The vertical singlet–triplet gap of trans-diazene, by partitioning

trans-Diazene, HNNH, is a chain H–N–N–H with dihedral angle τ (0° is cis), with its middle bond along z, lying in the yz plane when planar. It has N–H = 1.04 Å, N–N = 1.24 Å, ∠HNN = 107° and τ = 180°. Ĥ is the Coulomb Hamiltonian of 10 electrons (6 more are frozen) in 9 orbitals: 2bu² 3ag² 3bu² 1au² 4ag² of Hartree–Fock (RHF) in cc-pVDZ, and the 4 virtual combinations closest to the STO-3G space. Its rounded integrals define a finite-basis problem, not the continuum one. Energies are in mEh, with totals counted from E(RHF) = −110.007 Eh. The Fock levels are 2bu −928 (70% on N), 3ag −660 (73% on N), 3bu −640 (95% on N), 1au −510 (100% on N), 4ag −398 (87% on N), 1bg 214 (100% on N), 4bu 528 (65% on H), 5ag 601 (51% on H) and 5bu 821 (100% on N). Percentages are uncertified weights of orbitals on sets of like atoms and, below, of vectors in excitations i → a of the RHF determinant (only the largest are listed). The active orbitals are then relaxed to minimize the mean energy of the two states below (CASSCF), and keep their names.

Bound G = E(triplet) − E(singlet) between the lowest states of each spin in these orbitals (labels in C₂h), from growing sets of perturbatively selected configurations. Bounds are rounded outwards. Widths are taken from the printed bounds; other table entries, intermediate steps and diagnostics use unrounded values.

As an exception, the bounds on G come from the printed bounds on the two energies. The Ritz bound U is rounded up.

Each set starts from the heaviest configuration in its spin's lowest state, as found by an untimed diagonalization. The kept configurations give a Ritz bound U, with residual r. Replacing Ĥ's block among the others by anything smaller gives a lower bound, as a small Schur complement. Two choices are a flat floor q, and a scaled diagonal U + κ(D − U), with D each configuration's mean energy. The best q and κ are found from that whole block, and proved by Cholesky factorizations. For small r, the scaled bound is usually about U − e₂/κ, where e₂ = Σr²/(D − U) is the second-order correction.

The singlet (1402 ¹Ag states) starts from RHF's occupations. Its largest second-order terms are 42.5 (1au² → 1bg²), 21.1 (3ag 1au → 1bg 5bu) and 13.6 (1au 4ag → 1bg 5bu). With a residual norm of 459.29 and q = 191, the flat bound is 97.33 − √(93.67² + 459.29²) ≈ −371.5.
kept | ms | U | ‖r‖ | q | flat bound | e₂ | κ | scaled bound | state that limits κ
1 | 960 | 3.7 | 459 | 191 | −371.5 | 154 | 0.40 | −248.2 | 75% 4ag² → 1bg²
6 | 990 | −52.9 | 344 | 192 | −298.2 | 61.3 | 0.46 | −171.0 | 72% 4ag² → 1bg²
25 | 970 | −78.5 | 283 | 461 | −228.2 | 38.4 | 0.60 | −145.0 | 37% 4ag → 5ag
95 | 900 | −110.8 | 118 | 804 | −129.8 | 4.64 | 0.65 | −118.8 | 32% 1au 4ag² → 1bg 4bu 5ag
257 | 1000 | −114.1 | 58.9 | 1147 | −117.1 | 1.03 | 0.66 | −115.8 | 36% 1au 4ag² → 1bg 4bu 5ag
633 | 1900 | −115.09 | 21.2 | 1226 | −115.47 | 0.108 | 0.74 | −115.25 | 48% 3bu 1au 4ag → 1bg 5ag²
With 257 kept, the scaled bound is 0.60 under the uncertified −115.198, and the flat one 1.9. Plain U − e₂ is no bound: with 6 kept it gives −114.2, above that −115.198.

The triplet (1890 ³Bg states) starts from 4ag → 1bg. Its largest second-order terms are 23.0 (3bu 1au → 1bg²), 11.8 (3ag 3bu → 1bg 5bu) and 10.7 (3ag 1au 4ag → 1bg² 5bu). With a residual norm of 413.10 and q = 261, the flat bound is 176.46 − √(84.54² + 413.10²) ≈ −245.3.
kept | ms | U | ‖r‖ | q | flat bound | e₂ | κ | scaled bound | state that limits κ
1 | 2500 | 92.0 | 413 | 261 | −245.3 | 124 | 0.43 | −112.9 | 79% 3ag → 1bg
9 | 2600 | 54.3 | 337 | 580 | −114.6 | 62.1 | 0.55 | −50.9 | 47% 4ag² → 1bg 5ag
37 | 2900 | 36.1 | 292 | 584 | −102.2 | 44.0 | 0.56 | −40.0 | 47% 4ag² → 1bg 5ag
113 | 2300 | 1.8 | 140 | 627 | −36.1 | 7.53 | 0.65 | −10.8 | 49% 1au → 4bu
333 | 2400 | −3.8 | 74.9 | 639 | −14.7 | 1.72 | 0.67 | −6.7 | 50% 1au → 4bu
851 | 5400 | −5.48 | 21.7 | 994 | −6.00 | 0.118 | 0.75 | −5.65 | 12% 2bu 1au → 5ag²
With 333 kept, the scaled bound is 1.1 under the uncertified −5.598, and the flat one 9.1. Ignoring the signs outside the kept 333, as Gershgorin's discs do, would cut κ from 0.67 to −0.16.

Factorizations show that no other symmetry of either spin in this space falls below its bound. Row by row, with the better lower bound, G lies in [−116.6, 340.2], [2.0, 225.3], [38.5, 181.1], [100.0, 120.6], [107.4, 112.0] and [109.44, 109.77]. The last is [2.9780, 2.9870] eV, with a width of 0.30% of the uncertified |G| = 109.6 mEh. In this space the singlet is lower, as row 2 is the first to show.

Varying N–N, with new orbitals and about 45% kept:
N–N | singlet | energy | triplet | energy | G
1.10 Å | ¹Ag, 94% RHF's occupations | [−69.483, −69.394] | ³Bg, 94% 4ag → 1bg | [59.060, 59.153] | [128.454, 128.636]
1.24 Å | ¹Ag, 92% RHF's occupations | [−115.25, −115.09] | ³Bg, 93% 4ag → 1bg | [−5.65, −5.48] | [109.44, 109.77]
1.40 Å | ¹Ag, 89% RHF's occupations | [−99.09, −98.83] | ³Bg, 92% 4ag → 1bg | [−5.18, −4.94] | [93.65, 94.15]
1.50 Å | ¹Ag, 86% RHF's occupations | [−76.04, −75.73] | ³Bg, 91% 4ag → 1bg | [11.11, 11.45] | [86.84, 87.49]

So G falls at each step from 1.10 Å to 1.50 Å.